The quantum defect of the 1s ns series around a charge 2 with an inner particle of mass 5 and charge −1

In atomic units and in the continuum, with a fixed centre, H = p₁²/10 + p₂²/2 − 2/r₁ − 2/r₂ + 1/r₁₂. Write its levels with L = 0 and even parity as −10 + εₙ, for n = 1, 2, …, and bound εₙ.

Final and intermediate bounds are rounded outwards (lower ones down, upper ones up), with their coefficients rounded in the safe direction. Gaps come from the printed bounds.

1. Projection. Let P put particle 1 in e^(−10r), at −10. States orthogonal to P lie above −5/2 − 2 = −9/2 even without repulsion. As ⟨r₁²⟩ = 3/100 ≤ 0.174², Pr₁₂P ≤ √(r² + 0.174²)P, with r = r₂. By Cauchy–Schwarz 1/r₁₂ ≥ P(Pr₁₂P)⁻¹P, so the εₙ lie above the s levels of V = −2/r + 1/√(r² + 0.174²).

2. Tangents. With y = r/0.174, the repulsion is 0.174f(y)/r², where f = y²/√(1 + y²). Its slope y(y² + 2)/(1 + y²)^(3/2) rises until y = √2 and then stays above 1, so f lies above its tangents of slope at most 1, whose coefficients are rounded down here. Each gives a Coulomb potential with a 1/r² term, which is solved by lowering ℓ and n by some δ. The rows include the best of six tangents tried.
At y = 8/15, the line 0.836y − 0.196 gives V ≥ −1.164/r − 0.0342/r², δ = 0.5 − √(0.5² − 0.0684) ≤ 0.0739 and ε₁ ≥ −1.164²/(2·0.9261²) ≥ −0.790.
At y = 3/4, the line 0.984y − 0.288 gives V ≥ −1.016/r − 0.0502/r², δ = 0.5 − √(0.5² − 0.1004) ≤ 0.114 and ε₁ ≥ −1.016²/(2·0.886²) ≥ −0.658.
At y² = (√5 − 1)/2, the line y − 0.301 gives V ≥ −1/r − 0.0524/r², δ = 0.5 − √(0.5² − 0.1048) ≤ 0.119 and ε₁ ≥ −1²/(2·0.881²) ≥ −0.645.

3. Trial states. The cloud of e^(−10r) has the potential 1/r − (10 + 1/r)e^(−20r) < 1/r. So outer orbitals of charge 1 give εₙ ≤ −1/(2n²), by min–max. For e^(−r) the exponential term takes off a further (1/11)³·(10 + 11) ≥ 0.015, so ε₁ ≤ −1/2 − 0.015 = −0.515.

Result: −0.645 ≤ ε₁ ≤ −0.515. Relative to the fully screened binding energy, 1/2, the gaps are 55.0% (slope 0.836), 28.6% (slope 0.984) and 26.0% (slope 1). Higher up, with the best of these lines each time:
−0.142 ≤ −1²/(2·1.881²) ≤ ε₂ ≤ −1/8 = −0.125
−0.0603 ≤ −1²/(2·2.881²) ≤ ε₃ ≤ −1/18 ≤ −0.0555
−0.02099 ≤ −1²/(2·4.881²) ≤ ε₅ ≤ −1/50 = −0.02
−0.001266 ≤ −1²/(2·19.881²) ≤ ε₂₀ ≤ −1/800 = −0.00125
Every member's quantum defect lies between 0 and 0.119.